Bose–Hubbard model on the body-centred cubic lattice at filling 1/3

Each site of the infinite body-centred cubic lattice holds any number of bosons, n = b†b. A site has 8 neighbours.
H = −Σ_⟨ij⟩ K_ij + Σ u_i, with K_ij = b_i†b_j + h.c. and u = 20n(n − 1).
Bound e, the lowest energy per site at mean density ⟨n⟩ = 1/3.

Bounds and percentage ranges are rounded outwards (lower ends down, upper ends up). Gaps and other percentages come from the printed numbers.

Anderson's bound writes H as a sum of overlapping cluster Hamiltonians h, each at least its lowest level. A chemical potential handles the density: replacing u by v = u + 8n shifts e by 8/3. Each h conserves N = Σ n, so small N can be diagonalized (levels at or near the minimum are rounded down, to certified floors). For the tail of large N, h is bounded by a sum of one-site floors, since ±K_ij ≤ n_i + n_j.
A bond has h = −K₁₂ + (1/8)(v₁ + v₂). On |1, 1⟩, |2, 0⟩ (symmetrized) it is [2, −2; −2, 7]. For N = 0…2 the lowest levels are 0, −0.0001, 1.298. For whole n the floor is 2.5n² − 2.5n ≥ 0 on each end, so h ≥ 0 for all N. So e ≥ −8/3 + 4 × (−0.0001) ≥ −2.668.

For the star of bonds around a site, let h be 0.52u + 2.34n at the centre, plus the mean of 0.48u + 2.34n − 4K over its 8 neighbours. For N = 0…6 the lowest levels are 0, −0.43, −0.604, −0.6261, −0.527, −0.317, 0.008, and none is below 0.466 from there to N = 10. For whole n the floor is 10.4n² − 12.06n ≥ 2n − 3.66 on the centre and 1.2n² − 1.4075n ≥ 2n − 2.2075 on each of 8 tips, so h ≥ 2N − 21.32, which is at least 0.68 from N = 11 on. The stars add up to H with u replaced by u + 4.68n, so e ≥ −1.56 − 0.6261 ≥ −2.187.

Trial states bound e from above. The best Gutzwiller product of one-site states that was found has probabilities P(0), P(1), … ≈ 0.671, 0.324, 0.005, <0.001, … with |⟨b⟩| = 0.52. From its unrounded amplitudes, on-site energy 0.1812 and hopping −2.171 give e ≤ −1.989. Products of clusters of 2 sites, holding 1/8 of the bonds, give −1.994. Those of 4 sites, holding 1/4 of the bonds, give −1.999.

In the table, a cluster's bonds first have equal weights within a class, each with its share of its ends. Then each u, n and bond gets its own weight. The chemical potential is optimized for every entry. Sectors up to the listed N are certified one by one, on symmetric states, which hold the lowest level by Perron–Frobenius. Gaps from the reweighted bounds to −1.999 are relative to T = 2.18, the size of the hopping energy in the cluster product.
clusters | sites | N ≤ | states in the largest sector | e ≥ (equal) | e ≥ (reweighted) | gap | seconds
bonds | 2 | 24 | 13 | −2.667 | −2.667 | 31% | 0.06
4-rings | 4, 4 | 5 | 10 | −2.383 | −2.383 | 18% | 0.06
stars | 9 | 10 | 136 | −2.187 | −2.187 | 8.6% | 0.2

For the stars, leaving the weights of n or of u unoptimized gives −2.187 or −2.187. With all weights free, also making equivalent sites agree on every P(n) up to n = 4 adds nothing visible. At the reweighted optimum (−2.187) the 9-site cluster has N = 3, and P(n) ≈ 0.670, 0.326, 0.004, <0.001, … on a site of degree 8, against 0.671, 0.325, 0.004, <0.001, … in the cluster product. Thus −2.187 ≤ e ≤ −1.999, and the Gutzwiller bound is too high by 0.45% to 9.1% of T.

With the hopping scaled by s, using reweighted stars:
s | e ≥ | Gutzwiller e ≤ | its largest |⟨b⟩|
1/4 | −0.515 | −0.458 | 0.49
1/2 | −1.053 | −0.945 | 0.50
3/4 | −1.612 | −1.456 | 0.51
5/4 | −2.774 | −2.541 | 0.53
3/2 | −3.373 | −3.108 | 0.54
2 | −4.596 | −4.279 | 0.55
As e is concave in s, the true hopping energy at s = 1 is at least (−4.596 + 1.999)/1 = −2.597 and at most (−1.999 + 0.515)/0.75 < −1.978.